Forces and potentials from energy bounds for ¹Σg⁺ and ³Σu⁺ in He₄H⁷⁺ (line, R = 1.25 bohr)

Two electrons move in the continuum around fixed nuclei: He(1), He(2), H, He(3) and He(4) lie on a line in that order, with spacing R, where R = 1.25. In atomic units Ĥ = h₁ + h₂ + 1/r₁₂, with h = −∇²/2 − 2/r_He(1) − 2/r_He(2) − 1/r_H − 2/r_He(3) − 2/r_He(4). Energies omit the nuclear repulsion, 2·2/1.25 + 2·4/1.25 + 2·2/2.5 + 4/2.5 + 2·4/3.75 + 4/5 ≈ 15.733. The point group is D∞h, of whose rotations about the z axis only multiples of 45° are used to sort the states. In each of the sectors ¹Σg⁺ (totally symmetric) and ³Σu⁺ (transforming like z), the levels are E₀ ≤ E₁ ≤ …, with each multiplet counted once. What does an enclosure of E₀ prove about the exact state?

Bounds are rounded outwards (lower ones and ρ down, upper ones up), and the factor 2λ + 2c − s is rounded up. Relative widths come from the printed numbers.

Certified lower bounds on the levels of h include −5.909 (1σg), −5.758 (1σu), −4.764 (2σg) and −4.413 (2σu). Their sums bound the levels of Ĥ, as the repulsion is positive. Bazley's projection, 1/r₁₂ ≥ (Q r₁₂ Q)⁻¹ with Q spanned by the pairs of 30 orbitals, restores part of it:

sector | some low configurations without repulsion | Bazley's E₀ ≥ | Bazley's E₁ ≥
¹Σg⁺ | (1σg)² −11.818, (1σu)² −11.516, 1σg 2σg −10.673 | −11.327 | −10.632
³Σu⁺ | 1σg 1σu −11.667, 1σu 2σg −10.522, 1σg 2σu −10.322 | −11.304 | −10.093

A normalized ψ of K correlated Gaussians has λ = ⟨Ĥ⟩ and r = (Ĥ − λ)ψ. Even with half its kinetic energy, h is certified to stay above −9.8. So with T the electrons' kinetic energy and any s > 0, Ĥ + c ≥ (T + s)/2 for c = 19.6 + s/2. Given ρ ≤ E₁ and μ ≥ ⟨r|(Ĥ + c)⁻¹|r⟩, the weighted Temple inequality bounds λ − E₀ by ε = μ(ρ + c)/(ρ − λ). Where Bazley's bound on E₀ is closer, ε is the distance to that. The part χ of ψ orthogonal to the exact state lies above ρ and has ⟨χ|Ĥ − E₀|χ⟩ ≤ ε, so ‖χ‖² ≤ b = ε/(ρ − λ) and ⟨χ|T|χ⟩ ≤ τ = 2ε + (2λ + 2c − s)b. By hydrogen's inequality ⟨χ|1/r|χ⟩ ≤ ‖χ‖‖∇χ‖, its 1/r₁₂ is at most √(bτ), and its Σ1/r over both electrons twice that. For an operator A ≥ 0, √⟨A⟩ obeys the triangle inequality, so the exact mean lies between the two values (√⟨ψ|A|ψ⟩ ± √⟨χ|A|χ⟩)², once the larger is divided by 1 − b. Each step is rounded outwards, with μ covering the rounding of λ, and each ± has one more unit in its last digit for the rounding of the root before it.

¹Σg⁺ has ρ = −10.632, s = 5 and c = 22.1. Some smaller bases give:

K | λ | μ | ε | b | τ | √(T in ψ) ± √τ | exact T
32 | −11.304 | 0.00648 | 0.023 | 0.0343 | 0.616 | 2.033 ± 0.786 | [1.5, 8.3]
64 | −11.3067 | 0.00108 | 0.0184 | 0.0273 | 0.490 | 2.033 ± 0.701 | [1.7, 7.7]
128 | −11.30715 | 9.59×10⁻⁵ | 0.00163 | 0.00242 | 0.0435 | 2.033 ± 0.210 | [3.3, 5.1]

At K = 256 (91 s), λ = −11.307190 and μ = 9.71×10⁻⁶. Rounding up, ε = 0.000165, b = 0.000165/0.675190 = 0.000245, τ = 2·0.000165 + 16.59·0.000245 = 0.00440 and √(bτ) = 0.00104.

A | mean in ψ | its root ± √(bound in χ) | exact mean | relative width
T | 4.13431 | 2.0333 ± 0.0665 | [3.86, 4.42] | 14%
1/r₁₂ | 0.38262 | 0.6186 ± 0.0324 | [0.343, 0.424] | 21%
Σ1/r_He(1) | 1.33341 | 1.1547 ± 0.0458 | [1.22, 1.45] | 17%
Σ1/r_He(2) | 2.24266 | 1.4976 ± 0.0458 | [2.10, 2.39] | 13%
Σ1/r_H | 1.51987 | 1.2328 ± 0.0458 | [1.40, 1.64] | 16%

³Σu⁺ has ρ = −10.093, s = 5 and c = 22.1. Some smaller bases give:

K | λ | μ | ε | b | τ | √(T in ψ) ± √τ | exact T
32 | −11.2835 | 0.00376 | 0.0205 | 0.0173 | 0.329 | 2.063 ± 0.575 | [2.2, 7.1]
64 | −11.28502 | 0.000508 | 0.00512 | 0.00430 | 0.0818 | 2.063 ± 0.288 | [3.1, 5.6]
128 | −11.285211 | 5.23×10⁻⁵ | 0.000527 | 0.000443 | 0.00843 | 2.0632 ± 0.0920 | [3.88, 4.65]

At K = 256 (91 s), λ = −11.2852291 and μ = 4.88×10⁻⁶. Rounding up, ε = 0.0000492, b = 0.0000492/1.1922291 = 4.13×10⁻⁵, τ = 2·0.0000492 + 16.63·4.13×10⁻⁵ = 0.000786 and √(bτ) = 0.000181.

A | mean in ψ | its root ± √(bound in χ) | exact mean | relative width
T | 4.25678 | 2.0632 ± 0.0282 | [4.14, 4.38] | 5.6%
1/r₁₂ | 0.35405 | 0.5950 ± 0.0136 | [0.338, 0.371] | 9.3%
Σ1/r_He(1) | 1.36027 | 1.1663 ± 0.0192 | [1.315, 1.406] | 6.7%
Σ1/r_He(2) | 2.24689 | 1.4990 ± 0.0192 | [2.18, 2.31] | 5.8%
Σ1/r_H | 1.46740 | 1.2114 ± 0.0192 | [1.421, 1.515] | 6.4%

The total energy E is E₀ ∈ [λ − ε, λ] plus the centres' own [15.7333, 15.7334]. The virial theorem gives the force on a uniform stretch, −R dE/dR = E + ⟨T⟩:

state | E | E + ⟨T⟩ | dE/dR | the frame tends to
¹Σg⁺ | [4.4259, 4.4263] | [8.2859, 8.8463] | [−7.08, −6.62] | expand
³Σu⁺ | [4.4480, 4.4482] | [8.5880, 8.8282] | [−7.07, −6.87] | expand

The exact means are ordered (with overlapping ones in braces) as follows.
T: {¹Σg⁺, ³Σu⁺}
1/r₁₂: {³Σu⁺, ¹Σg⁺}
Σ1/r_He(1): {¹Σg⁺, ³Σu⁺}
Σ1/r_He(2): {¹Σg⁺, ³Σu⁺}
Σ1/r_H: {¹Σg⁺, ³Σu⁺}